10 bosons with Coulomb and linear forces in 2D

In the 2D continuum (ħ = 1), 10 bosons have H = Σ pᵢ²/2 + Σ (−1/rᵢⱼ + rᵢⱼ/10), with 45 pairs. Bound the lowest energy E at zero total momentum.

Final and intermediate bounds are rounded outwards (lower ones down, upper ones up), with their coefficients rounded in the safe direction. Gaps come from the printed numbers.

1. Hall and Post's identity. At zero total momentum Σ pᵢ² = Σ (pᵢ − pⱼ)²/10, so H is 1/5 of a sum over pairs of h = −∇² − 5/r + r/2.

2. A Coulomb envelope. Positive powers of r are convex in 1/r, so they lie above their tangents, and −∇² − g/r ≥ −g²/(2ℓ + 1)² at angular momentum ℓ.
Touching at r = 0.1, h ≥ −∇² + 0.1 − 5.005/r ≥ 0.1 − 5.005²/1 ≥ −24.96.
So E ≥ 9(−24.96) ≥ −224.7.

3. Local energies. If φu > 0 and Q = r(h − ε)(φu)/φ ≥ 0, then h ≥ ε at that angular momentum, by Barta's inequality. The polynomial u is the series solution of Q = 0, cut off and rounded down.
ε = −24.95, φ = exp(−5.2r): Q = −ru″ − (1 − 10.4r)u′ + (0.2 − 2.09r + 0.5r²)u.
Then u = 1 + 0.2r gives Q ≥ 0.03r + 0.082r² + 0.1r³ ≥ 0.
Hence E ≥ 9(−24.95) ≥ −224.6.

4. A trial state. With all 10 in exp(−r²/2), the relative motion has the oscillator energy 9, half of it kinetic, and Σ⟨1/rᵢⱼ⟩ = 45·√(π/2) ≥ 56.399 and Σ⟨rᵢⱼ⟩ = 45·√(π/2) ≤ 56.400.

5. The upper bound. Stretching that state by t gives ⟨H⟩ ≤ 9/(2t²) − 56.399/t + 5.64t. At t = 0.16, E ≤ −175.8.

Result: −224.6 ≤ E ≤ −175.8. Relative to the trial state's kinetic energy, (9/2)/0.16² ≈ 176, the gaps are 27.8% (Coulomb envelope) and 27.7% (last polynomial). The pair's numerical solution, which guided each ε, would give −224.1 (uncertified).

Second case. 10 bosons have H = Σ pᵢ²/2 + Σ (−1/rᵢⱼ + rᵢⱼ/4), with 45 pairs.

1. Hall and Post's identity. At zero total momentum Σ pᵢ² = Σ (pᵢ − pⱼ)²/10, so H is 1/5 of a sum over pairs of h = −∇² − 5/r + 5r/4.

2. A Coulomb envelope.
Touching at r = 0.1, h ≥ −∇² + 0.25 − 5.0125/r ≥ 0.25 − 5.0125²/1 ≥ −24.88.
So E ≥ 9(−24.88) ≥ −224.0.

3. Local energies.
ε = −24.82, φ = exp(−5.4r): Q = −ru″ − (1 − 10.8r)u′ + (0.4 − 4.34r + 1.25r²)u.
Then u = 1 + 0.4r gives Q ≥ 0.14r − 0.486r² + 0.5r³ ≥ 0, as 0.486² ≤ 4·0.14·0.5.
Hence E ≥ 9(−24.82) ≥ −223.4.

4. A trial state. As in the last case.

5. The upper bound. Stretching that state by t gives ⟨H⟩ ≤ 9/(2t²) − 56.399/t + 14.1t. At t = 0.16, E ≤ −174.4.

Result: −223.4 ≤ E ≤ −174.4. Relative to the trial state's kinetic energy, (9/2)/0.16² ≈ 176, the gaps are 28.2% (Coulomb envelope) and 27.8% (last polynomial). The pair's numerical solution would give −222.8 (uncertified).

Third case. 10 bosons have H = Σ pᵢ²/2 + Σ (−1/rᵢⱼ + rᵢⱼ), with 45 pairs.

1. Hall and Post's identity. At zero total momentum Σ pᵢ² = Σ (pᵢ − pⱼ)²/10, so H is 1/5 of a sum over pairs of h = −∇² − 5/r + 5r.

2. A Coulomb envelope.
Touching at r = 0.1, h ≥ −∇² + 1 − 5.05/r ≥ 1 − 5.05²/1 ≥ −24.51.
So E ≥ 9(−24.51) ≥ −220.6.

3. Local energies.
ε = −24.09, φ = exp(−5.7r): Q = −ru″ − (1 − 11.4r)u′ + (0.7 − 8.4r + 5r²)u.
Then u = 1 + 0.7r gives Q ≥ 0.07r − 0.88r² + 3.5r³ ≥ 0, as 0.88² ≤ 4·0.07·3.5.
Hence E ≥ 9(−24.09) ≥ −216.9.

4. A trial state. As in the last case.

5. The upper bound. Stretching that state by t gives ⟨H⟩ ≤ 9/(2t²) − 56.399/t + 56.4t. At t = 0.156, E ≤ −167.8.

Result: −216.9 ≤ E ≤ −167.8. Relative to the trial state's kinetic energy, (9/2)/0.156² ≈ 185, the gaps are 28.5% (Coulomb envelope) and 26.5% (last polynomial). The pair's numerical solution would give −216.1 (uncertified).